Closed-form bounds for a C₂₁H₁₅ radical with four hexagons in the Hubbard model

The molecule is C₂₁H₁₅, with the SMILES C=C1C=CC=CC1=CC1=CC2=CC=CC3=C2C(=C1)[CH]C=C3. Its 21 carbons, numbered in that order, have one π orbital each, and the 24 bonds are 1–2–…–18, 19–20–21, 2–7, 9–18, 11–16, 15–21 and 17–19. The Hamiltonian is H = −t Σ hᵢⱼ + U Σ nᵢ↑nᵢ↓, where hᵢⱼ = Σσ (c†ᵢσ cⱼσ + h.c.) hops along a bond. Here t = 1 and U = 2.4, so energies are in units of t.

We bracket E₀, the lowest energy of this finite lattice model with 21 π electrons, from the bond graph and its spectrum. Working figures are rounded, while bounds come from interval arithmetic.

Bounds are rounded outwards (lower ones down, upper ones up), and working figures to the nearest. Gaps and percentages come from the printed bounds.

The graph is bipartite, with the 11 atoms 2, 4, 6, 8, 10, 12, 14, 16, 18, 19 and 21 on one sublattice and 10 on the other, so by Lieb's theorem the ground state has spin 1/2. Its adjacency matrix A has one zero eigenvalue, and the others are ±x, where y = x² solves y¹⁰ − 24y⁹ + 242y⁸ − … + 54 = 0. So x = 2.4789, 2.2315, 1.8436, 1.7321, 1.3666, 1.2446, 1 (three times) and 0.2446. Dropping the repulsion gives E₀ ≥ −2Σx ≥ −28.284.

At half filling the repulsion equals 1.2Σ(nᵢ − 1)². Give each atom all of its repulsion and half of each hop. Its d neighbours act as one orbital with hopping √d/2, so that star's lowest energy is 0.6 − √(0.36 + d). With one of degree 1, 13 of degree 2 and seven of degree 3, E₀ ≥ −0.5662 − 13×0.9363 − 7×1.2331 = −21.3698.

Langer and Mattis's bound splits H − 12.6 by spin, into two copies of Tσ + 0.6Σsᵢ(nᵢσ − ½), where Tσ is one spin's hopping and sᵢ = 2nᵢ,−σ − 1 = ±1 is conserved. With s the diagonal matrix of those signs, each is at least −½tr√(A² + 0.36 − 0.6(As + sA)). Changing sign on one sublattice reverses only the last term, so by concavity it can be dropped:
E₀ ≥ 12.6 − tr√(A² + 0.36) ≈ 12.6 − 2(2.5505 + 2.3108 + 1.9388 + 1.8331 + 1.4925 + 1.3817 + 3×1.1662 + 0.6479) − 0.6 = −19.3078, and the certified bound is E₀ ≥ −19.308.

Counting closed walks avoids the eigenvalues. From tr A² = 48, Jensen's inequality gives E₀ ≥ 12.6 − 21√(16/7 + 0.36) ≥ −21.558. The graph has 24 bonds, 34 two-bond paths, 47 three-bond paths, seven three-armed stars and four 6-cycles, so tr A⁴ = 2×24 + 4×34 = 184 and tr A⁶ = 2×24 + 12×34 + 6×47 + 12×7 + 12×4 = 870. The Gauss rule with these moments of y = x² has nodes at the roots of 60y² − 363y + 304, 1.00412 and 5.04588, with weights 14.34115 and 6.65885. It can only overestimate √(y + 0.36), whose fourth derivative is negative, so E₀ ≥ −19.633, which recovers 86% of the 2.250 that Jensen lost.

For upper bounds, let the two spins fill the negative levels of −A with opposite staggered potentials ±Δ. At Δ = 0.5, with ω = √(x² + Δ²), each eigenvalue ±x contributes −x²/ω to the hopping energy and Δ/ω to the total staggered moment.

x | eigenvalues | ω | x²/ω | Δ/ω
2.4789 | 2 | 2.5288 | 2.4300 | 0.1977
2.2315 | 2 | 2.2868 | 2.1775 | 0.2186
1.8436 | 2 | 1.9102 | 1.7793 | 0.2618
1.7321 | 2 | 1.8028 | 1.6642 | 0.2773
1.3666 | 2 | 1.4552 | 1.2834 | 0.3436
1.2446 | 2 | 1.3413 | 1.1549 | 0.3728
1.0000 | 6 | 1.1180 | 0.8945 | 0.4472
0.2446 | 2 | 0.5566 | 0.1075 | 0.8983
0.0000 | 1 | 0.5000 | 0.0000 | 1.0000

The hopping energy is −26.5606, and the moment per atom is m = 0.42016. Each atom's double occupancy is (1 − mᵢ²)/4, and uneven moments only lower the total, so this spin-density wave's repulsion is at most 12.6(1 − m²) ≈ 10.3757, and E₀ ≤ −16.184. A self-consistent unrestricted determinant reaches −16.303, with |n↑ − n↓| = 0.75 (1), 0.58 (8), 0.51 (10, 18), 0.44 (3), 0.43 (12, 14, 19, 21), 0.42 (6), 0.39 (4, 5), 0.35 (13, 20), 0.34 (2, 7), 0.31 (9), 0.28 (11, 17), 0.27 (16) and 0.26 (15) on the atoms in brackets.

A product of singlets puts the six-electron ground state on the hexagons {2, 3, 4, 5, 6, 7} and {9, 10, 11, 16, 17, 18} (at most −4.9928 each) and the two-electron one on 13–14, 15–21 and 19–20 (1.2 − √5.44 = −1.1324 each), and leaves one electron on each of atoms 1, 8 and 12. The other nine bonds average to zero, so E₀ ≤ −13.382.

With the unrestricted determinant, −19.308 ≤ E₀ ≤ −16.303, a gap of 18% of that state's binding energy from separate atoms. Redoing the closed-form constructions at other U gives:

U | E₀ ≥ | ≤ spin-density wave | ≤ product of singlets | gap to the best of these
0.5 | −25.946 | −25.664 | −19.847 | 1.1%
1 | −23.897 | −23.057 | −17.886 | 3.6%
2 | −20.472 | −18.000 | −14.527 | 14%
4 | −15.556 | −11.008 | −9.822 | 41%
8 | −10.098 | −5.861 | −5.512 | 72%
16 | −5.685 | −2.981 | −2.859 | 91%